Quantum free energy of a tilted quartic well at T = 1

With ħ and Boltzmann's constant 1, H = p²/2 + V on the whole line, and V = x⁴ + 4x. Bound F = −T ln Z, where Z = tr e^(−H/T).

Bounds are rounded outwards (lower ones down, upper ones up), and the gaps between them come from the printed numbers, unless stated otherwise.

Take a Gaussian state centred at −5/6 with variances 1/6 in x and 7/4 in p. By Wick, ⟨x⁴⟩ = 1633/1296, so ⟨H⟩ = 7/8 + 1633/1296 − 10/3 = −1553/1296. The variances' product is (n + ½)² = 7/24, and that Bose occupation n gives the entropy S = (n + 1)ln(n + 1) − n ln n ≈ 0.1697. Any state has ⟨H⟩ − TS ≥ F (Gibbs–Bogoliubov), so F ≤ −1.3680.

Oscillator states |n⟩ of frequency 19/6 about −5/6 have ⟨H⟩ ≈ 0.14958n² + 3.0487n − 1.3267, whose lowest values are −1.327, 1.872, 5.369, 9.166, 13.261. By Peierls's inequality their Boltzmann factors sum to at most Z, so all those with n ≤ 39 together give F ≤ −1.3679.

From below, V = (7/3)x² + 4x − 49/36 + P with P = (x² − 7/6)² ≥ 0. Dropping P lowers every level, and leaves a harmonic well with floor −775/252 at −6/7 and ω² = 14/3. The floor plus T ln(2 sinh(ω/2T)), about −3.0754 + 0.9576, gives F ≥ −2.1178.

Golden–Thompson, tr e^(A+B) ≤ tr e^A e^B, puts F above its classical value: Z ≤ √(T/2π) ∫e^(−V/T). The first factor is 0.39894, and interval arithmetic puts the integral at most 15.3685, so F ≥ −1.8134. Keeping ω²(x + 4/5)²/2 with the kinetic energy, for ω = 13/5, Mehler's kernel gives Z ≤ √(ω/(2π sinh(ω/T))) ∫exp((κ(x + 4/5)² − V)/T) with κ = ω²/2 − Tω tanh(ω/2T) ≈ 1.140. The first factor is 0.24862, and with κ unrounded the integral is at most 18.338, so F ≥ −1.5172.

Jensen's inequality for paths about their centroid (Feynman–Hibbs) smears V with variance 1/(12T) = 1/12 into x⁴ + (1/2)x² + 4x + 1/48. The same formula then bounds Z from below, with an integral of at least 9.853, so F ≤ −1.3688. Binding paths to their centroid with frequency ω = 10/3 (Feynman–Kleinert) cuts the variance to v = (T/ω²)(u coth u − 1) ≈ 0.071098, where u = ω/2T, and adds T ln(sinh u/u) − ω²v/2 ≈ 0.03138. The potential is then about x⁴ + 0.4266x² + 4x + 0.04654. Unrounded, it gives an integral of at least 10.1755, so F ≤ −1.4010.

Another split, picked for its gap in a larger basis, is V = 5x² + 4x − 25/4 + P with P = (x² − 5/2)². Now keep P, and let Π project on the harmonic well's lowest states. The levels of ΠHΠ bound F from above. Replacing P by the smaller PΠ(ΠPΠ)⁻¹ΠP (Bazley–Fox) bounds it from below, and changes only finitely many harmonic levels, so the rest sum exactly. Gaps are relative to the estimated mean energy above V's minimum, Δ ≈ 1.82.
states | F ≥ | F ≤ | gap/Δ | time
2 | −1.627 | −1.116 | 28% | <0.01 s
4 | −1.413 | −1.402 | 0.60% | <0.01 s
6 | −1.4106 | −1.4081 | 0.14% | <0.01 s
8 | −1.41029 | −1.41009 | 0.011% | <0.01 s
12 | −1.4102575 | −1.4102542 | 0.00018% | <0.01 s
16 | −1.4102572 | −1.4102571 | 5.5×10⁻⁶% | <0.01 s
With 8 states the first levels lie in [−1.3541, −1.3539], [1.5686, 1.5694], [4.220, 4.223], [6.977, 6.986], [9.94, 9.99]. With the first split, 12 states would leave an unrounded gap of 0.0017% of Δ.

These are the bounds on F over a range of temperatures, with each simple method's parameters chosen anew.
T | harmonic: F ≥ | classical: F ≥ | Mehler: F ≥ | 16 states | Gaussian: F ≤ | Peierls: F ≤ | Hibbs: F ≤ | Kleinert: F ≤
4 | −5.420 | −4.159 | −4.081 | [−4.046, −4.045] | −3.764 | −3.796 | −4.044 | −4.044
2 | −2.837 | −2.111 | −1.966 | [−1.900, −1.899] | −1.778 | −1.780 | −1.892 | −1.896
1 | −2.118 | −1.814 | −1.518 | [−1.411, −1.410] | −1.368 | −1.367 | −1.368 | −1.401
1/2 | −1.990 | −2.046 | −1.543 | [−1.356, −1.355] | −1.326 | −1.327 | −1.153 | −1.336
1/4 | −1.981 | −2.346 | −1.661 | [−1.355, −1.354] | −1.326 | −1.326 | −0.620 | −1.329